Testing six moments of three qubits

X, Y, Z are Pauli matrices. Does any state have these means?
  (a) ⟨X₁X₂⟩ = −0.3, ⟨Y₂Y₃⟩ = 0.8, ⟨Z₂X₃⟩ = 0.5, ⟨Y₁X₂Y₃⟩ = −0.4, ⟨Y₁Y₂Z₃⟩ = 0.1, ⟨Z₁X₂X₃⟩ = −0.7
  (b) ⟨X₁X₂⟩ = 0, ⟨Y₂Y₃⟩ = −0.2, ⟨Z₂X₃⟩ = 0.4, ⟨Y₁X₂Y₃⟩ = 0.4, ⟨Y₁Y₂Z₃⟩ = 0, ⟨Z₁X₂X₃⟩ = −0.2
  (c) ⟨X₁X₂⟩ = −0.6, ⟨Y₂Y₃⟩ = −0.7, ⟨Z₂X₃⟩ = 0.2, ⟨Y₁X₂Y₃⟩ = −0.2, ⟨Y₁Y₂Z₃⟩ = 0, ⟨Z₁X₂X₃⟩ = −0.7
  (d) ⟨X₁X₂⟩ = −0.7, ⟨Y₂Y₃⟩ = 0.5, ⟨Z₂X₃⟩ = −0.1, ⟨Y₁X₂Y₃⟩ = −0.1, ⟨Y₁Y₂Z₃⟩ = 0.9, ⟨Z₁X₂X₃⟩ = −0.3

(a) For A = x₁ + x₂·X₁X₂ + x₃·iY₁Z₂ + x₄·iY₁X₃ + x₅·Y₂Y₃ with real x, every state has ⟨A†A⟩ = xᵀMx ≥ 0. Here Mᵢⱼ is the real part of ⟨Oᵢ†Oⱼ⟩, for the operators O in A:
  M₁₁ = 1; M₁₂ = ⟨X₁X₂⟩; M₁₃ = 0; M₁₄ = 0; M₁₅ = ⟨Y₂Y₃⟩
  M₂₂ = 1; M₂₃ = 0; M₂₄ = −⟨Z₁X₂X₃⟩; M₂₅ = 0
  M₃₃ = 1; M₃₄ = ⟨Z₂X₃⟩; M₃₅ = −⟨Y₁X₂Y₃⟩
  M₄₄ = 1; M₄₅ = ⟨Y₁Y₂Z₃⟩
  M₅₅ = 1
With the given numbers, M = [[1, −0.3, 0, 0, 0.8], [−0.3, 1, 0, 0.7, 0], [0, 0, 1, 0.5, 0.4], [0, 0.7, 0.5, 1, 0.1], [0.8, 0, 0.4, 0.1, 1]]. No principal 2 × 2 minor is negative. Completing squares,
  10xᵀMx = (1/10)(10x₁ − 3x₂ + 8x₅)² + (1/10)(10x₃ + 5x₄ + 4x₅)² + (1/50)(12x₂ − 5x₄ + 10x₅)² + (1/175)(41x₂ + 35x₄)² − (237/70)x₂².

The squared forms are independent, so a negative coefficient makes xᵀMx negative for some x, and no state has these means. For example, A = 1 + X₁X₂ + iY₁Z₂ − iY₁X₃ − Y₂Y₃ demands 5 + 2⟨X₁X₂⟩ − 2⟨Y₂Y₃⟩ + 2⟨Z₁X₂X₃⟩ − 2⟨Z₂X₃⟩ + 2⟨Y₁X₂Y₃⟩ + 2⟨Y₁Y₂Z₃⟩ ≥ 0, but 5 + 2·(−0.3) − 2·0.8 + 2·(−0.7) − 2·0.5 + 2·(−0.4) + 2·0.1 = −0.2.

(b) With the given numbers, M = [[1, 0, 0, 0, −0.2], [0, 1, 0, 0.2, 0], [0, 0, 1, 0.4, −0.4], [0, 0.2, 0.4, 1, 0], [−0.2, 0, −0.4, 0, 1]]. Completing squares,
  5xᵀMx = (1/5)(5x₁ − x₅)² + (1/5)(5x₂ + x₄)² + (1/30)(5x₃ + 12x₄)² + (1/30)(−5x₃ + 12x₅)² + (10/3)x₃².

No square has a negative coefficient, which proves nothing by itself. But the means are those of |↑↑↓⟩ − |↑↓↑⟩ + |↓↑↑⟩ + 4|↓↑↓⟩ + |↓↓↓⟩ (with Z = 1 on ↑), of squared norm 20.

(c) With the given numbers, M = [[1, −0.6, 0, 0, −0.7], [−0.6, 1, 0, 0.7, 0], [0, 0, 1, 0.2, 0.2], [0, 0.7, 0.2, 1, 0], [−0.7, 0, 0.2, 0, 1]]. Completing squares,
  10xᵀMx = (2/5)(5x₃ + x₄ + x₅)² + (1/10)(10x₁ − 6x₂ − 7x₅)² + (1/160)(32x₂ + 35x₄ − 21x₅)² + (1/49760)(311x₄ + 671x₅)² − (4419/622)x₅².

No state has these means: A = 2 + 2X₁X₂ − iY₁X₃ + Y₂Y₃ demands 10 + 8⟨X₁X₂⟩ + 4⟨Y₂Y₃⟩ + 4⟨Z₁X₂X₃⟩ − 2⟨Y₁Y₂Z₃⟩ ≥ 0, but 10 + 8·(−0.6) + 4·(−0.7) + 4·(−0.7) = −0.4.

(d) With the given numbers, M = [[1, −0.7, 0, 0, 0.5], [−0.7, 1, 0, 0.3, 0], [0, 0, 1, −0.1, 0.1], [0, 0.3, −0.1, 1, 0.9], [0.5, 0, 0.1, 0.9, 1]]. Completing squares,
  10xᵀMx = (1/10)(10x₁ − 7x₂ + 5x₅)² + (1/10)(10x₃ − x₄ + x₅)² + (1/510)(51x₂ + 30x₄ + 35x₅)² + (3/78370)(461x₄ + 399x₅)² − (1516/1383)x₅².

No state has these means: A = 1 + 2iY₁X₃ − 2Y₂Y₃ demands 9 − 4⟨Y₂Y₃⟩ − 8⟨Y₁Y₂Z₃⟩ ≥ 0, but 9 − 4·0.5 − 8·0.9 = −0.2.